Densest packings on the compressed body-centred tetragonal lattice that avoid given separations

The infinite compressed body-centred tetragonal lattice consists of the integer points (x, y, z) with all three coordinates even or all odd, with metric R² = 2x² + 2y² + z². Each site has an occupation n = 0 or 1. Pairs fall into symmetry classes, and no two particles may form a pair of an excluded class.

class | R² | example | pairs per site
1 | 4 | (0,0,0) to (0,0,2) | 1
2 | 5 | (0,0,0) to (1,1,1) | 4
3 | 8 | (0,0,0) to (2,0,0) | 2
4 | 12 | (0,0,0) to (2,0,2) | 4
5 | 13 | (0,0,0) to (1,1,3) | 4
6 | 16 | (0,0,0) to (2,2,0), Δz = 0 | 2
6′ | 16 | (0,0,0) to (0,0,4), Δz = ±4 | 1
7 | 20 | (0,0,0) to (2,2,2) | 4

Bound the greatest density θ of this hard-core gas, over all configurations, when the excluded classes are {1, 2, 3, 4, 5}, {1, 2, 3, 4, 5, 6}, {1, 2, 3, 4, 5, 6, 6′} or {1, 2, 3, 4, 5, 6, 6′, 7}.

An inequality that holds in every state of a small cluster can be averaged over all the cluster's symmetry images. That makes it a linear constraint on θ = ⟨n⟩ in any configuration, periodic or not. Below, a, b, c, … are the values on a cluster's sites, in order, and brackets give the classes of their pairs.

Excluding {1, 2, 3, 4, 5}.
On the pair a (0,0,0), b (0,0,2) [excluded], ⟨(1−a)(1−b)⟩ = 1 − 2θ ≥ 0. Hence θ ≤ 1/2.
On the triangle a (0,0,0), b (1,1,1), c (0,0,2) [all pairs excluded], only one particle fits, so 1 − 3θ ≥ 0. Hence θ ≤ 1/3.
On a (1,−1,−1), b (1,1,−1), c (0,0,0), d (2,0,0), e (1,−1,1), f (1,1,1), g (0,0,2), k (2,0,2) [all pairs excluded], only one particle fits, so 1 − 8θ ≥ 0. Hence θ ≤ 1/8.
With particles only where 2x + 2y + z ≡ 0 mod 8 (8-site cell, space group I4/mmm), θ = 1/8 is attained.

Excluding {1, 2, 3, 4, 5, 6}. The bound θ ≤ 1/8 still holds.
With particles only at (0,0,0), with periods (0,0,4), (2,2,2), (2,−2,2) (8-site cell, space group I4/mmm), θ = 1/8 is attained.

Excluding {1, 2, 3, 4, 5, 6, 6′}.
On a (0,0,−2), b (2,0,−2), c (1,−1,−1), d (1,1,−1), e (0,0,0), f (2,0,0), g (0,2,0), k (2,2,0), l (1,−1,1), m (1,1,1), o (0,0,2), p (2,0,2), r (0,2,2), s (2,2,2), t (1,1,3), add these lines, whose means follow the arrows:
  −(d + e + f + l + m + o + p + r + s + t) → −10θ
  es + fr − (ak + bg) → 0, in a further class 7, with R² = 20
  lr + ls − (cg + ck) → 0, in a further class 8, with R² = 21
Over 39 allowed states the least sum is −1, so 1 − 10θ ≥ 0. Hence θ ≤ 1/10.
With particles only where 6x − y + 3z ≡ 0 mod 20 (10-site cell, space group P-1), θ = 1/10 is attained.

Excluding {1, 2, 3, 4, 5, 6, 6′, 7}.
On a (1,1,−1), b (0,0,0), c (2,0,0), d (0,2,0), e (2,2,0), f (1,1,1), g (0,0,2), k (2,0,2), l (0,2,2), m (2,2,2), o (1,1,3) [all pairs excluded], only one particle fits, so 1 − 11θ ≥ 0. Hence θ ≤ 1/11.
With particles only where 2x + 4y + z ≡ 0 mod 11 (11-site cell, space group P-1), θ = 1/11 is attained.

excluded classes | sites in the largest cluster that the bound uses | upper bound | packing's density | gap relative to that density
{1, 2, 3, 4, 5} | 8 | 1/8 | 1/8 | 0
{1, 2, 3, 4, 5, 6} | 8 | 1/8 | 1/8 | 0
{1, 2, 3, 4, 5, 6, 6′} | 15 | 1/10 | 1/10 | 0
{1, 2, 3, 4, 5, 6, 6′, 7} | 11 | 1/11 | 1/11 | 0